A donor in a flat parabolic dot and a perpendicular magnetic field

The confinement has ω_x = 0.5 and ω_y = 4, and B = 1 lies along z. In effective atomic units and without spin, H = ½(p + A)² + 0.125x² + 8y² − 1/r, with A = (−(8/9)y, (1/9)x). Enclose E, the lowest level with even parity under (x, y) → (−x, −y), in the 2D continuum.

Bounds, including intermediate ones, are rounded outwards (lower ones down, upper ones up). Gaps and percentages come from the printed numbers.

Expanded, H = H₀ − 1/r with H₀ = ½p² + (85/648)x² + (680/81)y² + (1/9)x p_y − (8/9)y p_x. Its normal modes have Ω⁴ − 17.25Ω² + 4 = 0, or Ω = 0.4849 and 4.125. So its spectrum in the sector starts at E₀ ≈ 2.305.

By the diamagnetic inequality, 0.415(p + A)² − 1/r ≥ −2/0.83. The rest of H is at least 0.931, so E ≥ −1.479. Giving 0.415p² to the attraction puts its level n = 1/2 at −2/0.83. Then H₀ − 0.415p² has Ω⁴ − (4013/1296)Ω² + 0.066577 = 0, or Ω = 0.1471 and 1.754, so it's at least 0.950. Together, E ≥ −1.460. From above, the trial function e^(−λr) with n, m = 1/2, 0 has ⟨H⟩ = 0.5λ² − 2λ + (5525/864)/λ², and λ = 2.7 gives E ≤ −0.877.

To prove E ≥ ε, show that H − ε has no negative eigenvalue. For a share t of the kinetic energy, write H − ε = [t(p² + λ²)/2 − 1/r] + W. The bracket is diagonal in the Sturmians, which are Coulomb functions with the common exponent λ and ⟨1/r⟩ = 1. Its entries are tλn − 1, with n = radial nodes + |m| + ½, so only the first few are negative. If W ≥ 0, then W ≥ WP(PWP)⁻¹PW for any projector P (Aronszajn), and with P on a few Sturmians that leaves a finite matrix. For one function φ, with w = ⟨s, Wφ⟩ on each Sturmian s, the determinant changes sign, so that one negative eigenvalue is lifted, if ⟨φ, Wφ⟩ + Σw²/(tλn − 1) < 0. Sturmians left out of a table have w = 0.

Take t = 0.59, λ = 3 and ε = −1.185. Then H₀ − 0.295p² has Ω⁴ − (9317/1296)Ω² + 0.5802 = 0, or Ω = 0.2857 and 2.666, so it's at least 1.4758. That is at least ε + tλ²/2 = 1.47, so W ≥ 0. For the single Sturmian φ with n, m = 1/2, 0,
  Wφ = [0.615/r − 3.315 + (85/648)x² + (680/81)y² + (1/9)x p_y − (8/9)y p_x]φ.
The table has each operator's element between s and φ at λ = 1. By scaling, w is their sum with the weights −3.315/3 = −1.105, (85/648)/3³ ≈ 0.0048583, (680/81)/3³ ≈ 0.31093, (1/9)/3 ≈ 0.037037 and (−8/9)/3 ≈ −0.29630, plus 0.615 for s = φ.
s (n, m) | overlap | x² | y² | x p_y | y p_x | w | tλn − 1 | w²/(tλn − 1)
1/2, 0 | 1/2 | 3/8 | 3/8 | 0 | 0 | 0.1809 | −0.115 | −0.2846
3/2, 0 | −1/2 | −9/8 | −9/8 | 0 | 0 | 0.1972 | 1.655 | 0.02350
5/2, 0 | 0 | 9/8 | 9/8 | 0 | 0 | 0.3553 | 3.425 | 0.03686
5/2, 2 | 0 | 5√6/16 | −5√6/16 | √6/8 | √6/8 | −0.3137 | 3.425 | 0.02873
5/2, −2 | 0 | 5√6/16 | −5√6/16 | −√6/8 | −√6/8 | −0.1549 | 3.425 | 0.007006
7/2, 0 | 0 | −3/8 | −3/8 | 0 | 0 | −0.1184 | 5.195 | 0.002698
7/2, 2 | 0 | −√30/16 | √30/16 | 0 | 0 | 0.1048 | 5.195 | 0.002114
7/2, −2 | 0 | −√30/16 | √30/16 | 0 | 0 | 0.1048 | 5.195 | 0.002114
The last column and ⟨φ, Wφ⟩ = 0.1809 add up to −6.8e-4 < 0. That lifts the bracket's only negative entry, so E ≥ −1.185.

A mixture φ = Σ c·s does better, at t = 0.74, λ = 2.5 and ε = −1.14. Then H₀ − 0.37p² has Ω⁴ − (3001/648)Ω² + 0.199732 = 0, or Ω = 0.20866 and 2.1419, so it's at least 1.1752. That covers ε + tλ²/2 = 1.1725. With ⟨X⟩ for ⟨s, Xφ⟩ at λ = 2.5,
  w = ⟨s, Wφ⟩ = 0.65·n·c − 1.985⟨1⟩ + (85/648)⟨x²⟩ + (680/81)⟨y²⟩ + (1/9)⟨x p_y⟩ − (8/9)⟨y p_x⟩.
s (n, m) | c | ⟨1⟩ | ⟨x²⟩ | ⟨y²⟩ | ⟨x p_y⟩ | ⟨y p_x⟩ | w | tλn − 1 | w²/(tλn − 1)
1/2, 0 | 10 | 1.8000 | 0.16800 | 0.16800 | 0 | 0 | 1.1094 | −0.075 | −16.410
3/2, 0 | 1 | −1.4000 | −0.40800 | −0.40800 | 0 | 0 | 0.27530 | 1.775 | 0.0427
5/2, 0 | 0 | −0.40000 | 0.21600 | 0.21600 | 0 | 0 | 2.6357 | 3.625 | 1.9164
5/2, 2 | 0 | 0 | 0.24495 | −0.24495 | 0.97980 | 0.97980 | −2.7863 | 3.625 | 2.1416
5/2, −2 | 0 | 0 | 0.24495 | −0.24495 | −0.97980 | −0.97980 | −1.2622 | 3.625 | 0.43949
7/2, 0 | 0 | 0 | 0.12000 | 0.12000 | 0 | 0 | 1.0231 | 5.475 | 0.19118
7/2, 2 | 0 | 0 | 0.021909 | −0.021909 | 0.27386 | 0.27386 | −0.39406 | 5.475 | 0.0284
7/2, −2 | 0 | 0 | 0.0219089 | −0.0219089 | −0.273861 | −0.273861 | 0.031950 | 5.475 | 1.86e-4
9/2, 0 | 0 | 0 | −0.096000 | −0.096000 | 0 | 0 | −0.81852 | 7.325 | 0.0915
9/2, 2 | 0 | 0 | −0.075895 | 0.075895 | 0 | 0 | 0.62719 | 7.325 | 0.0537
9/2, −2 | 0 | 0 | −0.075895 | 0.075895 | 0 | 0 | 0.62719 | 7.325 | 0.0537
Here Σ cw = 11.37 and the last column sums to −11.45. Their total is negative, so E ≥ −1.14.

Now P takes all Sturmians with n ≤ N. The upper bound is Rayleigh–Ritz's in the same shells, with its own λ, and both are checked in interval arithmetic.
N | functions | λ | t | lower | upper | gap/binding | seconds, given λ
1/2 | 1 | 3 | 0.59 | −1.184 | −0.87 | 0.092 | 0.01
3/2 | 2 | 2.5 | 0.74 | −1.138 | −0.99 | 0.043 | 0.01
5/2 | 5 | 3.5 | 0.459 | −1.1227 | −1.094 | 0.0084 | 0.02
9/2 | 13 | 4 | 0.368 | −1.1144 | −1.1115 | 8.5e-4 | 0.02
13/2 | 25 | 5 | 0.2488 | −1.11330 | −1.11290 | 1.2e-4 | 0.02
19/2 | 50 | 6 | 0.1779 | −1.113034 | −1.1130159 | 5.3e-6 | 0.04
27/2 | 98 | 5 | 0.2488 | −1.11302292 | −1.11302261 | 9.1e-8 | 0.08
With E₀ ≈ 2.304886114, the binding energy obeys 3.41790872 ≤ E₀ − E ≤ 3.41790904, and relative gaps use its lower end. The earlier lower bounds fall short of the best upper one by 11% (diamagnetic inequality), 10% (shared kinetic energy), 2.1% (one-function projection) and 0.79% (mixture). For a host like InAs (mass 0.023, permittivity 15) the energy unit is 2.78 meV, so this level lies about 9.50 meV below E₀ at 0.553 T.

Perturbation theory from −2 adds 1.599 at first order, and −2.822 (|m| = 0) and −1.446 (|m| = 2) at second order. Its total, −4.67, is below the best lower bound by 104% of the binding energy.

Keeping only the lowest angular momenta, at N = 13/2 and the same λ, with t searched afresh:
max abs(m) | its weight in ψ at N = 27/2 (uncertified) | lower | upper
0 | 0.9865 | −1.144 | −1.014
2 | 0.0130 | −1.1152 | −1.1070
4 | 4.7e-4 | −1.11343 | −1.11248

The best Ritz function's moments (uncertified), with the first trial's in brackets, are ⟨1/r⟩ ≈ 4.88 (5.40), ⟨x²⟩ ≈ 0.131 (0.103), ⟨y²⟩ ≈ 0.0778 (0.103) and ⟨L_z⟩ ≈ 0.0134 (0).

Varying a factor on the confining frequencies:
factor | E₀ | binding at least | at most
0.3 | 0.8400 | 2.6829 | 2.6830
0.7 | 1.652 | 3.1254 | 3.1256
1 | 2.305 | 3.4179 | 3.4180
1.4 | 3.189 | 3.7602 | 3.7603

The sector's lowest level of H + gy² is concave in g, and its slope is the mean ⟨y²⟩. So the chords between lower bounds at ±g and E ≤ −1.11302261 enclose that mean.
g | lower at g | lower at −g | mean ≥ | ≤
0.04 | −1.10991191 | −1.11613915 | 0.07776 | 0.07792
0.004 | −1.11271161 | −1.11333448 | 0.07775 | 0.07797
0.0004 | −1.11299179 | −1.11305424 | 0.0770 | 0.0791